A ladder of bounds on the lowest ¹A₁′, ³E′ and ¹E′ levels of H₆⁴⁺ (triangle with its midpoints, R = 3 bohr)

Two electrons move in the continuum around fixed nuclei: H(1), H(2) and H(3) form an equilateral triangle of side 2R, and H(4), H(5) and H(6) are the midpoints of the sides opposite them, in that order, where R = 3. In atomic units Ĥ = h₁ + h₂ + 1/r₁₂, with h = −∇²/2 − 1/r_H(1) − 1/r_H(2) − 1/r_H(3) − 1/r_H(4) − 1/r_H(5) − 1/r_H(6). Energies omit the nuclear repulsion, 9·1/3 + 3·1/5.196 + 3·1/6 ≈ 4.077. The point group is D3h, with H(1) at (3.46, 0, 0) and H(4) at (−1.73, 0, 0) and the others placed by symmetry. In each of the sectors ¹A₁′ (totally symmetric), ³E′ (transforming like x) and ¹E′, the levels are E₀ ≤ E₁ ≤ …, with each multiplet counted once. Enclose E₀.

Bounds are rounded outwards (lower ones and ρ down, upper ones up). Percentage gaps come from the printed numbers.

The simplest bound unites the centres. With the hydrogen-like g_A = −∇²/2 − 6/r_A, h = (1/6)g_H(1) + (1/6)g_H(2) + (1/6)g_H(3) + (1/6)g_H(4) + (1/6)g_H(5) + (1/6)g_H(6), so dropping the repulsion and filling each g's shells gives at least −36 for singlets (1s²) and −22.5 for triplets (1s 2s). The states of h below −1.03 are counted by the eigenvalues above 1 of its Birman–Schwinger kernel. Expanding that in 1224 Sturmians, with a bound on the rest, shows that eigenvalue number 15 is at most 0.993, so there are only 14: 4×a₁′ + 3×e′ + a₂″ + e″ + a₂′. Gaussian orbitals |i⟩ approximate those, and 2×e′ + 2×a₁′ + e″ + a₂′ more allow for correlation. Bounds on their residuals prove h ≥ Σ eᵢ|i⟩⟨i| − 1.03(1 − P), where P projects on all 23. These are the main ones used below, with their radius about the centre of charge, their mean inverse distance from each kind of centre (which shows where they sit) and their e:

orbital | √⟨r²⟩ | ⟨1/r_H(1)⟩ | ⟨1/r_H(4)⟩ | e
1a₁′ | 1.97 | 0.30 | 0.58 | −2.2066
1e′ | 2.46 | 0.32 | 0.55 | −1.9202
2e′ | 3.24 | 0.43 | 0.40 | −1.6306
2a₁′ | 3.47 | 0.47 | 0.33 | −1.5998

¹A₁′ has 6·7/2 (a₁′⊗a₁′) + 5·6/2 (e′⊗e′) + 1·2/2 (a₂″⊗a₂″) + 2·3/2 (e″⊗e″) + 2·3/2 (a₂′⊗a₂′) = 43 configurations. ³E′ has 6·5 (a₁′⊗e′) + 5·4/2 (e′⊗e′) + 5·2 (e′⊗a₂′) + 1·2 (a₂″⊗e″) + 2·1/2 (e″⊗e″) = 53 configurations. ¹E′ has 6·5 (a₁′⊗e′) + 5·6/2 (e′⊗e′) + 5·2 (e′⊗a₂′) + 1·2 (a₂″⊗e″) + 2·3/2 (e″⊗e″) = 60 configurations. Without repulsion a configuration has its bare energy, the sum of its e. A state with an electron outside P is only known to lie above −2.2066 − 1.03 = −3.2366, a ceiling on every bound from these orbitals. Bazley's projection restores part of the repulsion: by Cauchy–Schwarz, 1/r₁₂ is at least the operator that is (Q r₁₂ Q)⁻¹ on a set Q of configurations and 0 elsewhere, so that replacement lowers every level.

Alone in Q, a configuration is lifted by 1/⟨r₁₂⟩, which is less than its true ⟨1/r₁₂⟩, while the others stay at their bare energies. The lowest few are:

sector | configuration | bare | ⟨r₁₂⟩ | bare + 1/⟨r₁₂⟩ | ⟨1/r₁₂⟩
¹A₁′ | (1a₁′)² | −2.2066 − 2.2066 = −4.4132 | 2.555 | −4.02 | 0.508
¹A₁′ | (1e′)² | −1.9202 − 1.9202 = −3.8404 | 3.060 | −3.51 | 0.497
¹A₁′ | 1a₁′ 2a₁′ | −2.2066 − 1.5998 = −3.8064 | 3.658 | −3.53 | 0.367
¹A₁′ | 1e′ 2e′ | −1.9202 − 1.6306 = −3.5508 | 3.049 | −3.22 | 0.509
³E′ | 1a₁′ 1e′ | −2.2066 − 1.9202 = −4.1268 | 3.444 | −3.84 | 0.328
³E′ | 1a₁′ 2e′ | −2.2066 − 1.6306 = −3.8372 | 3.587 | −3.56 | 0.319
³E′ | 1e′ 2e′ | −1.9202 − 1.6306 = −3.5508 | 3.817 | −3.29 | 0.307
³E′ | 1e′ 2a₁′ | −1.9202 − 1.5998 = −3.5200 | 4.141 | −3.28 | 0.290
¹E′ | 1a₁′ 1e′ | −2.2066 − 1.9202 = −4.1268 | 2.359 | −3.70 | 0.566
¹E′ | (1e′)² | −1.9202 − 1.9202 = −3.8404 | 3.192 | −3.53 | 0.418
¹E′ | 1a₁′ 2e′ | −2.2066 − 1.6306 = −3.8372 | 3.475 | −3.55 | 0.392
¹E′ | 1e′ 2e′ | −1.9202 − 1.6306 = −3.5508 | 3.683 | −3.28 | 0.395

With Q made of all configurations of the lowest orbitals (13 s in all), each sector's first two levels are bounded as follows:

orbitals | size of Q in ¹A₁′ | E₀ ≥ | E₁ ≥ | size of Q in ³E′ | E₀ ≥ | E₁ ≥ | size of Q in ¹E′ | E₀ ≥ | E₁ ≥
1 | 1 | −4.0218 | −3.8404 | 0 | −4.1268 | −3.8372 | 0 | −4.1268 | −3.8404
3 | 2 | −4.0114 | −3.8064 | 1 | −3.8372 | −3.8365 | 2 | −3.8372 | −3.7047
5 | 4 | −4.0105 | −3.8064 | 3 | −3.8336 | −3.5534 | 5 | −3.7024 | −3.5957
6 | 6 | −4.0048 | −3.5227 | 5 | −3.8296 | −3.5520 | 7 | −3.7016 | −3.5930
8 | 10 | −3.9998 | −3.5208 | 7 | −3.8269 | −3.5493 | 9 | −3.7015 | −3.5920
14 | 19 | −3.9970 | −3.5146 | 19 | −3.8229 | −3.5462 | 23 | −3.6901 | −3.5884
19 | 30 | −3.9937 | −3.5099 | 33 | −3.8208 | −3.5417 | 39 | −3.6878 | −3.5869
23 | 43 | −3.9926 | −3.5075 | 53 | −3.8199 | −3.5397 | 60 | −3.6851 | −3.5851

For a normalized ψ of K symmetrized correlated Gaussians, λ = ⟨Ĥ⟩ is an upper bound and r = (Ĥ − λ)ψ is the residual. If λ < ρ ≤ E₁, then (Ĥ − E₀)(Ĥ − ρ) ≥ 0, which gives Temple's E₀ ≥ λ − ‖r‖²/(ρ − λ). Even with half its kinetic energy, h is certified to stay above −3.1. So with T the electrons' kinetic energy and any s > 0, Ĥ + c ≥ (T + s)/2 for c = 6.2 + s/2. Dividing the product by Ĥ + c discounts the residual's short wavelengths, and gives the weighted bound E₀ ≥ λ − μ(ρ + c)/(ρ − λ) for a certified μ ≥ 2⟨r|(T + s)⁻¹|r⟩. Both norms are rounded up far enough to cover the rounding of λ.

¹A₁′ has ρ = −3.508, s = 1 and c = 6.7:

K | λ | ‖r‖² | μ | Temple's bound | weighted bound | seconds
2 | −3.935 | 0.567 | 0.0779 | −5.27 | −4.518 | 0.06
4 | −3.960 | 0.429 | 0.0403 | −4.910 | −4.245 | 0.1
8 | −3.975 | 0.338 | 0.0155 | −4.699 | −4.081 | 0.4
16 | −3.9806 | 0.203 | 0.00422 | −4.411 | −4.0092 | 0.9
32 | −3.98218 | 0.0784 | 0.000810 | −4.148 | −3.98764 | 2.8
64 | −3.982478 | 0.0459 | 0.000112 | −4.0793 | −3.983232 | 12
128 | −3.9825168 | 0.0184 | 1.47×10⁻⁵ | −4.0213 | −3.9826157 | 39

In the last row ρ − λ = 0.4745168, so the weighted bound subtracts 1.47×10⁻⁵·3.192/0.4745168 ≤ 0.0000989.

³E′ has ρ = −3.54, s = 1 and c = 6.7:

K | λ | ‖r‖² | μ | Temple's bound | weighted bound | seconds
2 | −3.742 | 0.597 | 0.0892 | −6.70 | −5.138 | 0.06
4 | −3.778 | 0.453 | 0.0527 | −5.69 | −4.478 | 0.1
8 | −3.800 | 0.391 | 0.0245 | −5.31 | −4.098 | 0.3
16 | −3.8103 | 0.251 | 0.00855 | −4.739 | −3.9103 | 0.8
32 | −3.8138 | 0.152 | 0.00189 | −4.369 | −3.8357 | 2.7
64 | −3.81450 | 0.0688 | 0.000366 | −4.066 | −3.81872 | 9.5
128 | −3.814633 | 0.0299 | 4.90×10⁻⁵ | −3.924 | −3.815197 | 41

In the last row ρ − λ = 0.274633, so the weighted bound subtracts 4.90×10⁻⁵·3.16/0.274633 ≤ 0.000564.

¹E′ has ρ = −3.586, s = 1 and c = 6.7:

K | λ | ‖r‖² | μ | Temple's bound | weighted bound | seconds
2 | −3.578 | 0.658 | 0.101 | no bound | no bound | 0.1
4 | −3.620 | 0.529 | 0.0679 | −19.2 | −9.839 | 0.2
8 | −3.649 | 0.460 | 0.0401 | −10.96 | −5.632 | 0.5
16 | −3.663 | 0.288 | 0.0129 | −7.41 | −4.185 | 1.3
32 | −3.668 | 0.179 | 0.00377 | −5.86 | −3.812 | 3.9
64 | −3.6701 | 0.0925 | 0.000677 | −4.77 | −3.6952 | 13
128 | −3.67043 | 0.0450 | 0.000104 | −4.204 | −3.67427 | 42

In the last row ρ − λ = 0.08443, so the weighted bound subtracts 0.000104·3.114/0.08443 ≤ 0.00384.

Here are the lower bounds together. In brackets is each one's gap to the best upper bound, relative to the ionization energy (the ion's ground energy, from a separate trial function, less this level's upper bound: −2.206 + 3.982 = 1.776 for ¹A₁′, −2.206 + 3.814 = 1.608 for ³E′, −2.206 + 3.670 = 1.464 for ¹E′).

method | ¹A₁′ | ³E′ | ¹E′
united centres | −36 (1803%) | −22.5 (1162%) | −36 (2208%)
bare | −4.4132 (24%) | −4.1268 (19%) | −4.1268 (31%)
Bazley, one configuration | −4.0218 (2.2%) | −3.8372 (1.4%) | −3.8404 (12%)
Bazley, 23 orbitals | −3.9926 (0.57%) | −3.8199 (0.33%) | −3.6851 (1.0%)
Temple | −4.0213 (2.2%) | −3.924 (6.8%) | −4.204 (36%)
weighted | −3.9826157 (0.0056%) | −3.815197 (0.035%) | −3.67427 (0.26%)
E₀ ∈ | [−3.9826157, −3.9825168] | [−3.815197, −3.814633] | [−3.67427, −3.67043]

³E′ − ¹A₁′ is in [0.1673198, 0.1679827], and the first row whose bound on ³E′ proves that order is "Bazley, one configuration". ¹E′ − ¹A₁′ is in [0.3082468, 0.3121857], and the first row whose bound on ¹E′ proves that order is "Bazley, one configuration". Adding at least 4.077 for the centres puts ¹A₁′ above 0.094, at least 1.094 above separated ground-state H + H + H⁺ + H⁺ + H⁺ + H⁺ (−1/2 − 1/2 = −1). Adding at least 4.077 for the centres puts ³E′ above 0.261, at least 1.261 above separated ground-state H + H + H⁺ + H⁺ + H⁺ + H⁺. The lowest triplet is ³E′, as the same methods give ³A₁′ ≥ −3.5364, ³A₂′ ≥ −3.5230, ³A₂″ ≥ −3.3593 and at least −3.2366 in every other sector. The last trial functions have these means, which are not bounds (Σ runs over the electrons, and equivalent centres are averaged):

state | kinetic energy | r₁₂ | 1/r₁₂ | Σ1/r_H(1) | Σ1/r_H(4)
¹A₁′ | 0.851 | 3.24 | 0.369 | 0.622 | 1.112
³E′ | 1.065 | 3.83 | 0.292 | 0.650 | 1.074
¹E′ | 1.028 | 3.28 | 0.370 | 0.684 | 1.006